Building Bazley's bound for ¹Σg⁺, ³Σu⁺ and ¹Σu⁺ in Be₂⁶⁺ at R = 1.5 bohr

Two electrons move in the continuum around fixed nuclei: Be(1) and Be(2) are a distance R apart, where R = 1.5. In atomic units Ĥ = h₁ + h₂ + 1/r₁₂, with h = −∇²/2 − 4/r_Be(1) − 4/r_Be(2). Energies omit the nuclear repulsion, 16/1.5 ≈ 10.667. The point group is D∞h, of whose rotations about the z axis only multiples of 45° are used to sort the states. In each of the sectors ¹Σg⁺ (totally symmetric), ³Σu⁺ (transforming like z) and ¹Σu⁺, the levels are E₀ ≤ E₁ ≤ …, with each multiplet counted once. Which configurations carry the lower bound on E₀?

Bounds are rounded outwards (lower ones down, upper ones up), and M's diagonal is rounded up with a margin. Gaps and percentages come from the printed numbers.

The states of h below −1.63 are counted by the eigenvalues above 1 of its Birman–Schwinger kernel. Expanding that in 1300 Sturmians, with a bound on the rest, shows that eigenvalue number 28 is at most 0.969, so there are only 27: 5×σg + 4×σu + 3×πu + 2×πg + 2×δg + δu + φu. Gaussian orbitals |i⟩ approximate those, and πu + 2×σg + 2×σu + πg more, marked °, allow for correlation. Bounds on their residuals prove h ≥ Σ eᵢ|i⟩⟨i| − 1.63(1 − P), where P projects on all 35. These are the main ones used below, with their radius about the centre of charge and their e:

orbital | √⟨r²⟩ | e
1σg | 0.824 | −10.860
1σu | 0.858 | −10.519
2σg | 0.956 | −5.001
3σg | 1.7 | −3.961
2σu | 1.8 | −3.640
5σg | 3.0 | −2.145
6σg° | 1.6 | −1.156
5σu° | 1.4 | −1.024
7σg° | 1.8 | −0.632
6σu° | 1.7 | −0.217

Without repulsion a configuration has its bare energy, the sum of its e. A state with an electron outside P is only known to lie above −10.860 − 1.63 = −12.490, a ceiling on every bound from these orbitals. Bazley's projection restores part of the repulsion: by Cauchy–Schwarz, 1/r₁₂ is at least the operator that is (Q r₁₂ Q)⁻¹ on a set Q of configurations and 0 elsewhere, so that replacement lowers every level. A bound is set either by an eigenvalue of the matrix inside Q or by something left outside. Q starts from the lowest configuration. Each later step adds the lowest one outside if that holds the bound down, and otherwise the one that gains most at that step. The first few give a certificate: with their bare energies D on a diagonal and a rounded matrix M ≥ Q r₁₂ Q, completing squares in D + M⁻¹ − x leaves as many negative ones as there are eigenvalues below x. That is done with the exact M⁻¹ and shown rounded, without terms under 0.0005, and rounding M and x can leave it a little below the table's row for the same configurations. The conclusions use each table's last row, and not these short certificates.

¹Σg⁺ has 7·8/2 (σg⊗σg) + 6·7/2 (σu⊗σu) + 4·5/2 (πu⊗πu) + 3·4/2 (πg⊗πg) + 2·3/2 (δg⊗δg) + 1·2/2 (δu⊗δu) + 1·2/2 (φu⊗φu) = 70 configurations. From above, 128 correlated Gaussians give −20.7568, which leaves 0.9632 to recover from bare (1σg)².

added to Q | its bare energy | bound set by | E₀ ≥ | recovered
(1σg)² | −10.860 − 10.860 = −21.720 | (1σu)² | −21.038 | 70.8%
(1σu)² | −10.519 − 10.519 = −21.038 | Q's matrix | −20.808 | 94.7%
1σg 3σg | −10.860 − 3.961 = −14.821 | Q's matrix | −20.798 | 95.7%
1σg 7σg° | −10.860 − 0.632 = −11.492 | Q's matrix | −20.792 | 96.3%
1σg 5σg | −10.860 − 2.145 = −13.005 | Q's matrix | −20.787 | 96.9%
1σg 2σg | −10.860 − 5.001 = −15.861 | Q's matrix | −20.782 | 97.4%
1σu 5σu° | −10.519 − 1.024 = −11.543 | Q's matrix | −20.780 | 97.6%
all 70 |  | Q's matrix | −20.770 | 98.6%

For the first three, with x = −20.8:

rows of M | rows of M⁻¹, to four decimals | diagonal of D + M⁻¹ − x
1.024  −0.489  −0.163 | 1.2741  0.5878  0.1060 | 0.3541
−0.489  1.052  0.044 | 0.5878  1.2228  0.0245 | 0.9848
−0.163  0.044  1.715 | 0.1060  0.0245  0.5925 | 6.5715

The quadratic form is about 6.572(v₃ + 0.016v₁ + 0.004v₂)² + 0.985(v₂ + 0.597v₁)² + 0.0020v₁². Outside Q nothing is below 1σg 2σg at −15.861, so E₀ ≥ −20.8, against the table's −20.798. Ignoring everything outside Q, (1σg)² alone, with its own ⟨r₁₂⟩, would give the false −21.720 + 1/1.023 ≈ −20.742. Using only M's diagonal would give −20.743, which is 0.0138 above the upper bound.

³Σu⁺ has 7·6 (σg⊗σu) + 4·3 (πu⊗πg) + 2·1 (δg⊗δu) = 56 configurations. From above, 128 correlated Gaussians give −20.6852, which leaves 0.6938 to recover from bare 1σg 1σu.

added to Q | its bare energy | bound set by | E₀ ≥ | recovered
1σg 1σu | −10.860 − 10.519 = −21.379 | Q's matrix | −20.725 | 94.3%
1σu 2σg | −10.519 − 5.001 = −15.520 | Q's matrix | −20.713 | 96.0%
1σu 3σg | −10.519 − 3.961 = −14.480 | Q's matrix | −20.707 | 96.9%
1σu 7σg° | −10.519 − 0.632 = −11.151 | Q's matrix | −20.705 | 97.1%
1σu 5σg | −10.519 − 2.145 = −12.664 | Q's matrix | −20.702 | 97.6%
1σg 5σu° | −10.860 − 1.024 = −11.884 | Q's matrix | −20.701 | 97.7%
1σg 2σu | −10.860 − 3.640 = −14.500 | Q's matrix | −20.699 | 98.0%
all 56 |  | Q's matrix | −20.692 | 99.0%

For the first three, with x = −20.708:

rows of M | rows of M⁻¹, to four decimals | diagonal of D + M⁻¹ − x
1.528  −0.200  −0.143 | 0.6743  0.1107  0.0575 | 0.0033
−0.200  1.238  −0.037 | 0.1107  0.8264  0.0266 | 6.0144
−0.143  −0.037  1.747 | 0.0575  0.0266  0.5777 | 6.8057

The quadratic form is about 6.806(v₃ + 0.008v₁ + 0.004v₂)² + 6.014(v₂ + 0.018v₁)² + 0.0008v₁². Outside Q nothing is below 1σg 2σu at −14.500, so E₀ ≥ −20.708, against the table's −20.707.

¹Σu⁺ has 7·6 (σg⊗σu) + 4·3 (πu⊗πg) + 2·1 (δg⊗δu) = 56 configurations. From above, 128 correlated Gaussians give −19.0397, which leaves 2.3393 to recover from bare 1σg 1σu.

added to Q | its bare energy | bound set by | E₀ ≥ | recovered
1σg 1σu | −10.860 − 10.519 = −21.379 | Q's matrix | −19.557 | 77.9%
1σu 2σg | −10.519 − 5.001 = −15.520 | Q's matrix | −19.515 | 79.7%
1σg 2σu | −10.860 − 3.640 = −14.500 | Q's matrix | −19.500 | 80.3%
1σu 3σg | −10.519 − 3.961 = −14.480 | Q's matrix | −19.481 | 81.1%
1σg 6σu° | −10.860 − 0.217 = −11.077 | Q's matrix | −19.461 | 82.0%
1σu 7σg° | −10.519 − 0.632 = −11.151 | Q's matrix | −19.439 | 82.9%
1σu 6σg° | −10.519 − 1.156 = −11.675 | Q's matrix | −19.421 | 83.7%
all 56 |  | Q's matrix | −19.257 | 90.7%

For the first three, with x = −19.504:

rows of M | rows of M⁻¹, to four decimals | diagonal of D + M⁻¹ − x
0.550  −0.130  −0.105 | 1.8864  0.2106  0.0968 | 0.0114
−0.130  1.117  0.103 | 0.2106  0.9235  −0.0400 | 4.9075
−0.105  0.103  1.823 | 0.0968  −0.0400  0.5564 | 5.5604

The quadratic form is about 5.560(v₃ + 0.017v₁ − 0.007v₂)² + 4.907(v₂ + 0.043v₁)² + 0.0007v₁². Outside Q nothing is below 1σu 3σg at −14.480, so E₀ ≥ −19.504, against the table's −19.500.

Taking out of the full Q every configuration with an orbital of one symmetry lowers the bounds by:

orbitals | ¹Σg⁺ | ³Σu⁺ | ¹Σu⁺
σg | 0.950 (to bare (1σg)²) | 0.687 (to bare 1σg 1σu) | 2.122 (to bare 1σg 1σu)
σu | 0.268 (to bare (1σu)²) | 0.687 (to bare 1σg 1σu) | 2.122 (to bare 1σg 1σu)
πu | 0.004 | 0.001 | 0.045
πg | 0.001 | 0.001 | 0.045
δg | under 0.001 | under 0.001 | under 0.001
δu | under 0.001 | under 0.001 | under 0.001
φu | under 0.001 | unused | unused

The full bounds took 11 s. In the vector that attains each (uncertified), the slack comes from the projected repulsion and from replacing h by e. Those two parts reach from the unrounded bound up to that vector's own true energy, and so need not add up to the gap to the Gaussians' upper bound. That gap is also given relative to the ionization energy (the ion's ground energy, from a separate trial function, less this level's upper bound: −10.858 + 20.756 = 9.898 for ¹Σg⁺, −10.858 + 20.685 = 9.827 for ³Σu⁺, −10.858 + 19.039 = 8.181 for ¹Σu⁺).

sector | leading weights | true − projected repulsion | ⟨h₁ + h₂⟩ − bare | gap
¹Σg⁺ | (1σg)² 0.718, (1σu)² 0.280, 1σg 3σg 0.00027 | 0.7643 − 0.7539 = 0.0104 | 0.0043 | 0.0132 (0.13%)
³Σu⁺ | 1σg 1σu 0.999, 1σu 2σg 0.00037 | 0.6857 − 0.6836 = 0.0021 | 0.0042 | 0.0068 (0.069%)
¹Σu⁺ | 1σg 1σu 0.989, 1σu 2σg 0.0040, 1σg 2σu 0.0018 | 2.2661 − 2.0416 = 0.2245 | 0.0151 | 0.2173 (2.7%)